H₄³⁺ as a trapezoid, lowest π state: a lower bound from the local energy, built term by term

An electron moves around these fixed nuclei, with positions (x, y, z) in bohr:
  1: charge 1 at (−3.05, 3.5, 0)
  2: charge 1 at (−3.05, −3.5, 0)
  3: charge 1 at (3.04, 7, 0)
  4: charge 1 at (3.04, −7, 0)
E is the lowest level that is odd in z. In atomic units, without the constant repulsion between the nuclei, H = −∇²/2 + V, where V is the sum over the nuclei of −(charge)/(distance from the nucleus). The lowest such state is χ = z times a positive function, as it has no nodes beyond those that its symmetry forces. Since ∇²χ = 0, ∇²(χf) = χΔf, where Δf = ∇²f + 2∇χ·∇f/χ.
A variational calculation with many Gaussians gives E ≈ −0.4938 (computed). The task is to prove a lower bound without a basis set.

Terms that are alike share a coefficient, and are written as sums:
  Σ is over all the nuclei
  Σ_A is over nuclei 1 and 2
  Σ_B is over nuclei 3 and 4
  Σ_K is over the pair (1, 2), 7.0 apart
  Σ_L is over the pairs (1, 3) and (2, 4), 7.0 apart
  Σ_M is over the pair (3, 4), 14 apart
Inside a sum, a is the electron's distance from the first nucleus and b from the second. So |∇a| = 1 and Δa = 4/a, and c = ∇a·∇b is the cosine of the angle between the directions to the two nuclei. Also r² = x² + y² + z².

The local energy of φ = χ exp(−S) is
  W = Hφ/φ = V + ΔS/2 − |∇S|²/2.
For any state ψ of this symmetry, integration by parts gives ⟨ψ|H − W|ψ⟩ = ∫|∇ψ − ψ∇φ/φ|²/2 ≥ 0, so E ≥ inf W (Barta's inequality). Here S must be finite inside the region. It may have cusps, but no kink across a surface, which would add a delta function to W. W is concave in the coefficients of S, so optimizing them is a convex problem with one constraint for each configuration, and only a few constraints are active. Adding a multiple of f to S changes W at the rate Δf/2 − ∇S·∇f. It can raise the best bound by at most its coefficient times the sum of these rates, weighted by the active constraints' Lagrange multipliers. Limits are for ε → 0⁺. Where W diverges, the constraint is that its leading coefficient is not negative, and the rates are those of that coefficient. The rates use the printed coefficients. Multipliers and optimized values are only computed. The multipliers add up to 1, apart from those where W diverges, and negligible ones are left out. “Proved” means that W ≥ the bound was verified for all configurations by interval arithmetic on boxes, with 1/r as a coordinate far away, and with each pole bounded through its coefficient. Proved bounds are rounded down, and the gaps and their percentages come from the bounds and E as printed.

Start with S = α Σ_A(a) + β Σ_B(a), a product of orbitals on all the nuclei. W's poles at the nuclei must not be negative, so α ≥ 1/2 and β ≥ 1/2. But far away all the ∇a are parallel, so |∇S|² tends to at least 4, and the best bound is only −2. S needs each cusp only near its own nucleus.

Each new term comes from a scan of simple ones, with additive constants sized from the variational calculation. Every candidate in turn is added, with all the coefficients roughly optimized, and one is picked by how close its bound comes to the computed E, with a penalty for a long formula. The other candidates shown are sampled afterwards, favouring those that gain, but leaving out any that beat it or nearly tie. Pairs of the candidates shown are tried too, though some may be skipped. A pair is kept only if it looks clearly better than those tried that include the term picked and have no tiny coefficient. The search also tries dropping a term that it added earlier, or changing any additive constant in it. These tries are reported only when they are adopted.

Round 1. About 180 candidates are tried for a term γf, including these:
  f = ln(Σ(1/(20 + a)⁴)), for which, with m for the sum, ∇m = Σ((−4/(20 + a)⁵)∇a), Δm = Σ(20/(20 + a)⁶ − 16/(a(20 + a)⁵)) and Δf = Δm/m − |∇m|²/m².
  f = Σ_A(√(50 + a²)), Δf = Σ_A(5/√(50 + a²) − a²/((50 + a²)√(50 + a²))).
  f = ln(2 Σ_A(exp(−0.25a)) + Σ_B(exp(−0.25a))).
  f = Σ_A(√(10 + a²)), Δf = Σ_A(5/√(10 + a²) − a²/((10 + a²)√(10 + a²))).
With all the coefficients optimized again:
  f | best γ | bound
  ln(Σ(1/(20 + a)⁴)) | −5.3 | −0.522
  Σ_A(√(50 + a²)) | −0.98 | −1.028
  ln(2 Σ_A(exp(−0.25a)) + Σ_B(exp(−0.25a))) | −2.8 | −0.503
  Σ_A(√(10 + a²)) | −0.81 | −1.068
Keep ln(2 Σ_A(exp(−0.25a)) + Σ_B(exp(−0.25a))), so that S = α Σ_A(a) + β Σ_B(a) + γ ln(2 Σ_A(exp(−0.25a)) + Σ_B(exp(−0.25a))).
With γ = −2.75, β = 0.04 and α = 0.01, E ≥ −0.5039 is proved, which leaves a gap of 0.010 to the computed E.
At the optimum, the active constraints are:
  (1) (−1.4, 2.8, 3.2), 3.7 from nucleus 1: multiplier 0.791
  (2) (−5.3, 4.2, 0), 2.4 from nucleus 1: multiplier 0.2
  (3) (3.1, 8, 0), 1.0 from nucleus 3: multiplier 0.009

Round 2. About 170 candidates are tried for a term δf, including these:
  f = Σ_M(1/(a + b)), Δf = Σ_M(−4/(a(a + b)²) − 4/(b(a + b)²) + 4(1 + c)/(a + b)³).
  f = Σ_M(1/(10 + ab)), Δf = Σ_M(−4a/(b(10 + ab)²) − 4b/(a(10 + ab)²) − 2c/(10 + ab)² + 2a²/(10 + ab)³ + 2b²/(10 + ab)³ + 4abc/(10 + ab)³).
  f = Σ_K(ln(10 + (a − b)²)), Δf = Σ_K(8(a − b)/(a(10 + (a − b)²)) − 8(a − b)/(b(10 + (a − b)²)) + 4(1 − c)/(10 + (a − b)²) + 8(a − b)²(c − 1)/(10 + (a − b)²)²).
  f = Σ_A(√(5 + a²)), Δf = Σ_A(5/√(5 + a²) − a²/((5 + a²)√(5 + a²))).
  f = Σ_A(√(50 + a²)).
  f = Σ_L((a − b)²/(a + b)²), Δf = Σ_L(8(a − b)/(a(a + b)²) − 8(a − b)/(b(a + b)²) + 4(1 − c)/(a + b)² − 8(a − b)²/(a(a + b)³) − 8(a − b)²/(b(a + b)³) + 12(1 + c)(a − b)²/(a + b)⁴).
With all the coefficients optimized again:
  f | rates at (1), (2), (3) | weighted sum | best δ | bound
  Σ_M(1/(a + b)) | −0.00027, 0.0017, −0.0018 | 0.00011 | no gain (meaning under about 1% of what is left to gain)
  Σ_M(1/(10 + ab)) | −0.000010, 0.00060, −0.015 | −0.000023 | no gain
  Σ_K(ln(10 + (a − b)²)) | −0.032, −0.11, −0.070 | −0.048 | −0.011 | −0.5032
  Σ_A(√(5 + a²)) | 0.058, −0.020, −0.86 | 0.034 | 0.055 | −0.5019
  Σ_A(√(50 + a²)) | 0.079, −0.032, −0.70 | 0.050 | 0.11 | −0.4992
  Σ_L((a − b)²/(a + b)²) | 0.026, −0.0045, −0.33 | 0.017 | 0.029 | −0.5033
Keep Σ_A(√(50 + a²)), so that S = α Σ_A(a) + β Σ_B(a) + γ ln(2 Σ_A(exp(−0.25a)) + Σ_B(exp(−0.25a))) + δ Σ_A(√(50 + a²)).
With δ = 0.11, γ = −3.05, β = 0.037 and α = −0.084, E ≥ −0.4993 is proved, which leaves a gap of 0.0055.
At the optimum, the active constraints are:
  (1) (−1.3, 2.3, 3.3), 3.9 from nucleus 1: multiplier 0.79
  (2) (−4.5, 3.3, 0), 1.5 from nucleus 1: multiplier 0.11
  (3) (3.9, 10.6, 0), 3.7 from nucleus 3: multiplier 0.1

Round 3. About 160 candidates are tried for a term ηf, including these:
  f = ln(Σ(1/(10 + a))), for which, with m for the sum, ∇m = Σ((−1/(10 + a)²)∇a), Δm = Σ(2/(10 + a)³ − 4/(a(10 + a)²)) and Δf = Δm/m − |∇m|²/m².
  f = Σ_L(ln(a² + b²)), Δf = Σ_L(20/(a² + b²) − 4a²/(a² + b²)² − 4b²/(a² + b²)² − 8abc/(a² + b²)²).
  f = √(50 + r²), Δf = 5/√(50 + r²) − r²/((50 + r²)√(50 + r²)).
  f = Σ_K(ab/(a + b)), Δf = Σ_K(4a/(b(a + b)) + 4b/(a(a + b)) + 2c/(a + b) − 2a(3 + c)/(a + b)² − 2b(3 + c)/(a + b)² + 4ab(1 + c)/(a + b)³).
With all the coefficients optimized again:
  f | rates at (1), (2), (3) | weighted sum | best η | bound
  ln(Σ(1/(10 + a))) | −0.0000096, −0.016, 0.026 | 0.00083 | 2.4 | −0.4981
  Σ_L(ln(a² + b²)) | 0.023, −0.080, −0.21 | −0.012 | −0.029 | −0.4991
  √(50 + r²) | 0.095, −0.082, −0.55 | 0.011 | 0.14 | −0.4979
  Σ_K(ab/(a + b)) | −0.025, 0.44, −0.32 | −0.0034 | no gain
Keep √(50 + r²), so that S = α Σ_A(a) + β Σ_B(a) + γ ln(2 Σ_A(exp(−0.25a)) + Σ_B(exp(−0.25a))) + δ Σ_A(√(50 + a²)) + η√(50 + r²).
With η = 0.15, δ = 0.1, γ = −3.2, β = −0.011 and α = −0.1176, E ≥ −0.4981 is proved, which leaves a gap of 0.0043.
At the optimum, the active constraints are:
  (1) (−1.22, 3.68, 3.76), 4.2 from nucleus 1: multiplier 0.86
  (2) (−4, 2.4, 0), 1.5 from nucleus 1: multiplier 0.14

Round 4. About 160 candidates are tried for a term ζf, including these:
  f = Σ_L(ln(a² + b²)).
  f = Σ_L(a/(a + b)), Δf = Σ_L(4/(a(a + b)) − 2(3 + c)/(a + b)² − 4a/(b(a + b)²) + 4a(1 + c)/(a + b)³).
  f = Σ_B(√(50 + a²)), Δf = Σ_B(5/√(50 + a²) − a²/((50 + a²)√(50 + a²))).
  f = ln(2 Σ_A(exp(−0.5a)) + Σ_B(exp(−0.5a))).
  f = Σ_K((a − b)²), Δf = Σ_K(20 − 8a/b − 8b/a − 4c).
  f = Σ_M(ln(50 + (a − b)²)), Δf = Σ_M(8(a − b)/(a(50 + (a − b)²)) − 8(a − b)/(b(50 + (a − b)²)) + 4(1 − c)/(50 + (a − b)²) + 8(a − b)²(c − 1)/(50 + (a − b)²)²).
  f = Σ_B(ln(10 + a)), Δf = Σ_B(4/(a(10 + a)) − 1/(10 + a)²).
With all the coefficients optimized again:
  f | rates at (1), (2) | weighted sum | best ζ | bound
  Σ_L(ln(a² + b²)) | −0.021, 0.010 | −0.017 | −0.034 | −0.4976
  Σ_L(a/(a + b)) | −0.0144, 0.0853 | −0.00044 | no gain
  Σ_B(√(50 + a²)) | 0.032, −0.084 | 0.016 | 0.048 | −0.4971
  ln(2 Σ_A(exp(−0.5a)) + Σ_B(exp(−0.5a))) | 0.062, −0.41 | −0.0041 | −0.055 | −0.4977
  Σ_K((a − b)²) | 0.191, −1.22 | −0.0065 | no gain
  Σ_M(ln(50 + (a − b)²)) | −0.025, 0.051 | −0.014 | −0.060 | −0.4972
  Σ_B(ln(10 + a)) | −0.000015, −0.012 | −0.0017 | −0.58 | −0.4972
Keep Σ_B(√(50 + a²)), so that S = α Σ_A(a) + β Σ_B(a) + γ ln(2 Σ_A(exp(−0.25a)) + Σ_B(exp(−0.25a))) + δ Σ_A(√(50 + a²)) + η√(50 + r²) + ζ Σ_B(√(50 + a²)).
With ζ = 0.05, η = 0.1, δ = 0.103, γ = −3.2, β = −0.0332 and α = −0.1125, E ≥ −0.4973 is proved, which leaves a gap of 0.0035.

So far, S = −0.1125 Σ_A(a) − 0.0332 Σ_B(a) − 3.2 ln(2 Σ_A(exp(−0.25a)) + Σ_B(exp(−0.25a))) + 0.103 Σ_A(√(50 + a²)) + 0.1√(50 + r²) + 0.05 Σ_B(√(50 + a²))
gives E ≥ −0.4973. The gap is 0.71% of the binding energy, −E.

The search went further. Those steps are left out, as each gained little or was not proved, but they did lead to a better bound. The best one proved is E ≥ −0.4969, which leaves a gap of 0.0031, and comes from
  S = −0.1188 Σ_A(a) − 0.047 Σ_B(a) − 3.24 ln(2 Σ_A(exp(−0.25a)) + Σ_B(exp(−0.25a))) + 0.09 Σ_A(√(50 + a²)) + 0.17√(50 + r²) + 0.04 Σ_B(√(50 + a²)) − 0.04 Σ_M(ln(50 + (a − b)²)).